Bounds on the spread of a 5σ hole in HBPH

HBPH is linear, in the order H–B–P–H′ along z. It has B–H = 1.18 Å, B–P = 1.64 Å and P–H′ = 1.39 Å. Ĥ is the Coulomb Hamiltonian of 10 electrons (12 more are frozen) in 9 orbitals: 5σ² 6σ² 7σ² 2π⁴ of Hartree–Fock (RHF) in cc-pVDZ, and the span of their 4 most occupied MP2 natural virtuals. Its rounded integrals define a finite-basis problem, not the continuum one. Energies are in eV, with totals counted from E(RHF) = −366.473 Eh. The Fock levels are 5σ −23.29 (60% on P), 6σ −17.96 (31% on B), 7σ −15.58 (38% on B), 2π −9.17 (70% on P), 3π 5.07 (69% on B), 8σ 5.91 (40% on P) and 9σ 13.41 (46% on B). Percentages are uncertified weights of orbitals on atoms and, below, of vectors in excitations i → a of the RHF determinant (only the largest are listed).

ψ is the lowest of 1436 ¹A₁ states (in C₂v). An electron is suddenly removed from 5σ. Bound the probability F(t) that the ion is left less than t above ψ, from k Lanczos steps on the normalized hole state. Their diagonal and off-diagonal elements a_k and b_k are fixed by its first 2k energy moments (ψ comes from an untimed, verified diagonalization). Bounds are rounded outwards. Widths are taken from the printed bounds; other table entries, intermediate steps and diagnostics use unrounded values.

The 5σ spin orbital has occupation 0.9922, and its hole spreads over 2308 ²A₁ states with mean a₁ = 23.555, against Koopmans' 23.29. The variance, b₁² = 4.690², is 23% 6σ 2π → 3π, 22% 5σ 7σ → 9σ and 13% 6σ 7σ → 8σ. By Cantelli, F(16) ≤ 4.690²/(4.690² + 7.555²) ≈ 0.279 and F(40) ≥ 16.445²/(4.690² + 16.445²) ≈ 0.924.

With a₂ = 35.124 and b₂ = 12.631, the orthonormal polynomials at t = 28 are p₁ = 4.445/4.690 = 0.9478 and p₂ = (−7.124×0.9478 − 4.690)/12.631 = −0.9059. So a line at 28 can hold at most 1/(1 + 0.9478² + 0.9059²) ≈ 0.368. It does so when the Lanczos matrix is extended to 3×3 with the diagonal element 28 − 12.631×0.9478/(−0.9059) ≈ 41.2, which gives the rounded weights 0.6211 at 20.4, 0.3678 at 28 and 0.0111 at 51.5. By the Chebyshev–Markov–Stieltjes inequalities, its weight below t, without and with that line, encloses the true one: F(28) is in [0.620, 0.990]. No gap is needed.

The chain goes on with (a, b) = (44.3, 15.4), (51.9, 21.7), …, and 32 steps take 180 ms. The table bounds F(t), and its last row the most that any cell of a fine partition of the energy axis can hold:
t | k = 1 | k = 2 | k = 4 | k = 8 | k = 16 | k = 32
16 | [0, 0.279] | [0, 0.128] | [0, 0.048] | [0, 0.027] | [0, 0.025] | [0, 0.013]
20 | [0, 0.636] | [0, 0.538] | [0, 0.523] | [0.018, 0.413] | [0.027, 0.348] | [0.036, 0.077]
22 | [0, 0.902] | [0, 0.901] | [0.069, 0.797] | [0.107, 0.751] | [0.284, 0.608] | [0.440, 0.479]
24 | [0.008, 1] | [0.145, 0.969] | [0.291, 0.913] | [0.373, 0.872] | [0.443, 0.812] | [0.469, 0.745]
26 | [0.213, 1] | [0.434, 0.982] | [0.480, 0.970] | [0.585, 0.934] | [0.665, 0.907] | [0.778, 0.871]
28 | [0.473, 1] | [0.620, 0.990] | [0.644, 0.985] | [0.713, 0.970] | [0.814, 0.930] | [0.844, 0.910]
32 | [0.764, 1] | [0.794, 0.999] | [0.855, 0.992] | [0.885, 0.987] | [0.902, 0.982] | [0.918, 0.977]
40 | [0.924, 1] | [0.929, 1] | [0.958, 0.999] | [0.969, 0.996] | [0.978, 0.993] | [0.981, 0.991]
any one line | ≤ 1 | ≤ 0.94 | ≤ 0.74 | ≤ 0.65 | ≤ 0.46 | ≤ 0.42

Diagonalization (uncertified) finds the main lines 0.41 at 20.40 (39% 6σ 2π → 3π), 0.094 at 23.84 (41% 7σ 2π² → 3π²), 0.062 at 24.19 (31% 7σ 2π → 3π) and 0.14 at 24.71 (30% 7σ 2π² → 3π²). The widest interval left, at t = 24, is 0.16 eV from the line at 23.84. At k = 16, the moments prove that no state of the ion holds half of the 5σ hole, so the orbital picture fails for it.

For each hole, the same bounds on F at a window's two ends bound the weight in it:
hole | occupation | a₁ | b₁ | k | heaviest Ritz line | window | weight in it
5σ | 0.992 | 23.56 | 4.69 | 32 | 0.408 at 20.38 | 18 to 22 | [0.402, 0.444]
6σ | 0.991 | 18.14 | 4.82 | 32 | 0.528 at 16.98 | 15 to 19 | [0.820, 0.855]
7σ | 0.990 | 15.70 | 4.71 | 32 | 0.887 at 14.47 | 12 to 16 | [0.886, 0.897]
2π | 0.968 | 9.89 | 3.11 | 32 | 0.971 at 9.40 | 7 to 11 | [0.970, 0.971]